Kerr modes with hopping on an open chain of four sites

The a are boson annihilation operators, with no limit on the numbers n = a†a. Enclose the lowest eigenvalue E₀ of
  (a) H = −2a₁†a₁ − 2a₄†a₄ + a₁†²a₁² + a₂†²a₂² + a₃†²a₃² + a₄†²a₄² − (4a₁ + 4a₄ + 3a₂†a₁ + 3a₃†a₂ + 3a₄†a₃ + h.c.)
  (b) H = a₁†a₁ + a₂†a₂ + a₃†a₃ + a₄†a₄ + a₁†²a₁² + a₂†²a₂² + a₃†²a₃² + a₄†²a₄² − (6a₁ + 12a₂ + 12a₃ + 6a₄ + 2a₂†a₁ + a₃†a₂ + 2a₄†a₃ + h.c.)
  (c) H = −8a₁†a₁ + a₂†a₂ + a₃†a₃ − 8a₄†a₄ + a₁†²a₁² + 3a₂†²a₂² + 3a₃†²a₃² + a₄†²a₄² − (6a₂†a₁ + 6a₃†a₂ + 6a₄†a₃ + h.c.)
  (d) H = 4a₁†a₁ + 6a₂†a₂ + 6a₃†a₃ + 4a₄†a₄ + 3a₁†²a₁² + 2a₂†²a₂² + 2a₃†²a₃² + 3a₄†²a₄² − (12a₁ + 12a₄ + 2a₂†a₁ + 4a₃†a₂ + 2a₄†a₃ + h.c.)

Bounds are rounded outwards (lower ones down, upper ones up). Percentages come from the rounded numbers as printed.

(a) With |A|² = A†A, put each term that changes the n's into a square:
  3|a₁ − a₂|² = 3a₁†a₁ + 3a₂†a₂ − (3a₂†a₁ + h.c.)
  3|a₂ − a₃|² = 3a₂†a₂ + 3a₃†a₃ − (3a₃†a₂ + h.c.)
  3|a₃ − a₄|² = 3a₃†a₃ + 3a₄†a₄ − (3a₄†a₃ + h.c.)
  2|−2 + a₁|² = 8 + 2a₁†a₁ − (4a₁ + h.c.)
  2|−2 + a₄|² = 8 + 2a₄†a₄ − (4a₄ + h.c.)
Since a†²a² = n(n − 1), what is left is −16 and a function of each whole number n:
  n₁(n₁ − 1) − 7n₁ ≥ −16, at n₁ = 4
  n₂(n₂ − 1) − 6n₂ ≥ −12, at n₂ = 3
  n₃(n₃ − 1) − 6n₃ ≥ −12, at n₃ = 3
  n₄(n₄ − 1) − 7n₄ ≥ −16, at n₄ = 4
The squares are nonnegative, so adding all this gives E₀ ≥ −72.

For an upper bound, take coherent states with α = (1.8, 1.8, 1.8, 1.8), which replace each a and a† by its α. Then ⟨H⟩ = −2·3.24 − 2·3.24 + 10.4976 + 10.4976 + 10.4976 + 10.4976 − 8·1.8 − 8·1.8 − 6·3.24 − 6·3.24 − 6·3.24 = −58.0896.

Hence −72 ≤ E₀ ≤ −58.0896, a gap of 24% of the trial energy's depth below the vacuum (at 0).

(b) Take
  2|a₁ − a₂|² = 2a₁†a₁ + 2a₂†a₂ − (2a₂†a₁ + h.c.)
  |a₂ − a₃|² = a₂†a₂ + a₃†a₃ − (a₃†a₂ + h.c.)
  2|a₃ − a₄|² = 2a₃†a₃ + 2a₄†a₄ − (2a₄†a₃ + h.c.)
  3|−2 + a₁|² = 12 + 3a₁†a₁ − (6a₁ + h.c.)
  6|−2 + a₂|² = 24 + 6a₂†a₂ − (12a₂ + h.c.)
  6|−2 + a₃|² = 24 + 6a₃†a₃ − (12a₃ + h.c.)
  3|−2 + a₄|² = 12 + 3a₄†a₄ − (6a₄ + h.c.)
What is left is −72 and
  n₁(n₁ − 1) − 4n₁ ≥ −6, at n₁ = 2
  n₂(n₂ − 1) − 8n₂ ≥ −20, at n₂ = 4
  n₃(n₃ − 1) − 8n₃ ≥ −20, at n₃ = 4
  n₄(n₄ − 1) − 4n₄ ≥ −6, at n₄ = 2
So E₀ ≥ −124.

For an upper bound, take coherent states with α = (1.5, 2, 2, 1.5). Then ⟨H⟩ = 2.25 + 4 + 4 + 2.25 + 5.0625 + 16 + 16 + 5.0625 − 12·1.5 − 24·2 − 24·2 − 12·1.5 − 4·3 − 2·4 − 4·3 = −109.375.

Hence −124 ≤ E₀ ≤ −109.375, a gap of 13% of the trial energy's depth below the vacuum (at 0).

(c) Take
  |2a₁ − 3a₂|² = 4a₁†a₁ + 9a₂†a₂ − (6a₂†a₁ + h.c.)
  6|a₂ − a₃|² = 6a₂†a₂ + 6a₃†a₃ − (6a₃†a₂ + h.c.)
  |3a₃ − 2a₄|² = 9a₃†a₃ + 4a₄†a₄ − (6a₄†a₃ + h.c.)
What is left is
  n₁(n₁ − 1) − 12n₁ ≥ −42, at n₁ = 6
  3n₂(n₂ − 1) − 14n₂ ≥ −24, at n₂ = 3
  3n₃(n₃ − 1) − 14n₃ ≥ −24, at n₃ = 3
  n₄(n₄ − 1) − 12n₄ ≥ −42, at n₄ = 6
So E₀ ≥ −132.

For an upper bound, take coherent states with α = (2.5, 1.5, 1.5, 2.5). Then ⟨H⟩ = −8·6.25 + 2.25 + 2.25 − 8·6.25 + 39.0625 + 3·5.0625 + 3·5.0625 + 39.0625 − 12·3.75 − 12·2.25 − 12·3.75 = −104.

Hence −132 ≤ E₀ ≤ −104, a gap of 27% of the trial energy's depth below the vacuum (at 0).

(d) Take
  (1/3)|2a₁ − 3a₂|² = (4/3)a₁†a₁ + 3a₂†a₂ − (2a₂†a₁ + h.c.)
  4|a₂ − a₃|² = 4a₂†a₂ + 4a₃†a₃ − (4a₃†a₂ + h.c.)
  (1/3)|3a₃ − 2a₄|² = 3a₃†a₃ + (4/3)a₄†a₄ − (2a₄†a₃ + h.c.)
  |−4 + 3a₁|² = 16 + 9a₁†a₁ − (12a₁ + h.c.)
  |−4 + 3a₄|² = 16 + 9a₄†a₄ − (12a₄ + h.c.)
What is left is −32 and
  3n₁(n₁ − 1) − (19/3)n₁ ≥ −20/3, at n₁ = 2
  2n₂(n₂ − 1) − n₂ ≥ −1, at n₂ = 1
  2n₃(n₃ − 1) − n₃ ≥ −1, at n₃ = 1
  3n₄(n₄ − 1) − (19/3)n₄ ≥ −20/3, at n₄ = 2
So E₀ ≥ −142/3 ≥ −47.3334.

For an upper bound, take coherent states with α = (1.2, 0.6, 0.6, 1.2). Then ⟨H⟩ = 4·1.44 + 6·0.36 + 6·0.36 + 4·1.44 + 3·2.0736 + 2·0.1296 + 2·0.1296 + 3·2.0736 − 24·1.2 − 24·1.2 − 4·0.72 − 8·0.36 − 4·0.72 = −37.44.

Hence −47.3334 ≤ E₀ ≤ −37.44, a gap of 26% of the trial energy's depth below the vacuum (at 0).